Testing the pair occupations of five fermion modes

Let pᵢ = ⟨nᵢ⟩ and pᵢⱼ = ⟨nᵢnⱼ⟩, in percent. Does any state, with any mixture of particle numbers, have these values?
  (a) p₁ = 46, p₂ = 28, p₃ = 42, p₄ = 60, p₅ = 24, p₁₂ = 10, p₁₃ = 20, p₁₄ = 38, p₁₅ = 8, p₂₃ = 0, p₂₄ = 24, p₂₅ = 0, p₃₄ = 28, p₃₅ = 0, p₄₅ = 10
  (b) p₁ = 58, p₂ = 64, p₃ = 56, p₄ = 46, p₅ = 64, p₁₂ = 46, p₁₃ = 34, p₁₄ = 22, p₁₅ = 34, p₂₃ = 32, p₂₄ = 22, p₂₅ = 40, p₃₄ = 34, p₃₅ = 44, p₄₅ = 34
  (c) p₁ = 60, p₂ = 22, p₃ = 44, p₄ = 66, p₅ = 46, p₁₂ = 0, p₁₃ = 22, p₁₄ = 48, p₁₅ = 14, p₂₃ = 22, p₂₄ = 0, p₂₅ = 22, p₃₄ = 22, p₃₅ = 22, p₄₅ = 24
  (d) p₁ = 32, p₂ = 44, p₃ = 60, p₄ = 52, p₅ = 48, p₁₂ = 18, p₁₃ = 32, p₁₄ = 0, p₁₅ = 18, p₂₃ = 28, p₂₄ = 10, p₂₅ = 24, p₃₄ = 28, p₃₅ = 24, p₄₅ = 30

(a) A two-body density matrix must obey the N-representability conditions D, G and Q. Their diagonal parts say that a pair's four outcomes have nonnegative probabilities, pᵢⱼ, pᵢ − pᵢⱼ, pⱼ − pᵢⱼ and 100 − pᵢ − pⱼ + pᵢⱼ:
modes | both | first only | second only | neither
1 2 | 10 | 36 | 18 | 36
1 3 | 20 | 26 | 22 | 32
1 4 | 38 | 8 | 22 | 32
1 5 | 8 | 38 | 16 | 38
2 3 | 0 | 28 | 42 | 30
2 4 | 24 | 4 | 36 | 36
2 5 | 0 | 28 | 24 | 48
3 4 | 28 | 14 | 32 | 26
3 5 | 0 | 42 | 24 | 34
4 5 | 10 | 50 | 14 | 26
For three modes, the unknown ⟨nᵢnⱼnₖ⟩ cancels between opposite outcomes. All three agree with probability 100 − pᵢ − pⱼ − pₖ + pᵢⱼ + pᵢₖ + pⱼₖ (the T1 condition), and i alone differs with pᵢ − pᵢⱼ − pᵢₖ + pⱼₖ (T2):
modes | agree | each alone differs
1 2 3 | 14 | 16, 38, 32
1 2 4 | 38 | 22, 32, 8
1 2 5 | 20 | 28, 26, 26
1 3 4 | 38 | 16, 32, 14
1 3 5 | 16 | 18, 30, 36
1 4 5 | 26 | 10, 20, 44
2 3 4 | 22 | 32, 38, 8
2 3 5 | 6 | 28, 42, 24
2 4 5 | 22 | 14, 26, 38
3 4 5 | 12 | 24, 22, 42

All pass. But X = n₁ + 2n₂ + 2n₃ − n₄ + 2n₅ − 1 is a whole number, so X(X − 1)/2 ≥ 0. As n² = n, its mean in percent would be
  100 − p₁ − p₂ − p₃ + 2p₄ − p₅ + 2p₁₂ + 2p₁₃ − p₁₄ + 2p₁₅ + 4p₂₃ − 2p₂₄ + 4p₂₅ − 2p₃₄ + 4p₃₅ − 2p₄₅ = 100 − 46 − 28 − 42 + 120 − 24 + 20 + 40 − 38 + 16 − 48 − 56 − 20 = −6,
so no state has these values.

(b) For pairs:
modes | both | first only | second only | neither
1 2 | 46 | 12 | 18 | 24
1 3 | 34 | 24 | 22 | 20
1 4 | 22 | 36 | 24 | 18
1 5 | 34 | 24 | 30 | 12
2 3 | 32 | 32 | 24 | 12
2 4 | 22 | 42 | 24 | 12
2 5 | 40 | 24 | 24 | 12
3 4 | 34 | 22 | 12 | 32
3 5 | 44 | 12 | 20 | 24
4 5 | 34 | 12 | 30 | 24
For triples:
modes | agree | each alone differs
1 2 3 | 34 | 10, 20, 36
1 2 4 | 22 | 12, 18, 48
1 2 5 | 34 | 18, 12, 36
1 3 4 | 30 | 36, 10, 24
1 3 5 | 34 | 34, 12, 20
1 4 5 | 22 | 36, 24, 18
2 3 4 | 22 | 44, 12, 22
2 3 5 | 32 | 36, 20, 12
2 4 5 | 22 | 36, 30, 12
3 4 5 | 46 | 12, 22, 20

All pass, and a mixture of occupations has these values: 12% 00011, 12% 00110, 8% 01001, 10% 01101, 12% 10101, 24% 11000, 22% 11111.

(c) For pairs:
modes | both | first only | second only | neither
1 2 | 0 | 60 | 22 | 18
1 3 | 22 | 38 | 22 | 18
1 4 | 48 | 12 | 18 | 22
1 5 | 14 | 46 | 32 | 8
2 3 | 22 | 0 | 22 | 56
2 4 | 0 | 22 | 66 | 12
2 5 | 22 | 0 | 24 | 54
3 4 | 22 | 22 | 44 | 12
3 5 | 22 | 22 | 24 | 32
4 5 | 24 | 42 | 22 | 12
For triples:
modes | agree | each alone differs
1 2 3 | 18 | 60, 22, 0
1 2 4 | 0 | 12, 70, 18
1 2 5 | 8 | 68, 14, 10
1 3 4 | 22 | 12, 48, 18
1 3 5 | 8 | 46, 14, 32
1 4 5 | 14 | 22, 8, 56
2 3 4 | 12 | 22, 0, 66
2 3 5 | 54 | 0, 22, 24
2 4 5 | 12 | 24, 64, 0
3 4 5 | 12 | 24, 42, 22

All pass, and a mixture of occupations has these values: 8% 00010, 10% 00011, 22% 01101, 12% 10000, 12% 10010, 14% 10011, 22% 10110.

(d) For pairs:
modes | both | first only | second only | neither
1 2 | 18 | 14 | 26 | 42
1 3 | 32 | 0 | 28 | 40
1 4 | 0 | 32 | 52 | 16
1 5 | 18 | 14 | 30 | 38
2 3 | 28 | 16 | 32 | 24
2 4 | 10 | 34 | 42 | 14
2 5 | 24 | 20 | 24 | 32
3 4 | 28 | 32 | 24 | 16
3 5 | 24 | 36 | 24 | 16
4 5 | 30 | 22 | 18 | 30
For triples:
modes | agree | each alone differs
1 2 3 | 42 | 10, 30, 18
1 2 4 | 0 | 24, 16, 60
1 2 5 | 36 | 20, 20, 24
1 3 4 | 16 | 28, 0, 56
1 3 5 | 34 | 6, 22, 38
1 4 5 | 16 | 44, 40, 0
2 3 4 | 10 | 34, 14, 42
2 3 5 | 24 | 16, 32, 28
2 4 5 | 20 | 40, 36, 4
3 4 5 | 22 | 38, 18, 22

All pass, and a mixture of occupations has these values: 24% 00011, 18% 00110, 16% 01000, 4% 01110, 6% 01111, 14% 10100, 18% 11101.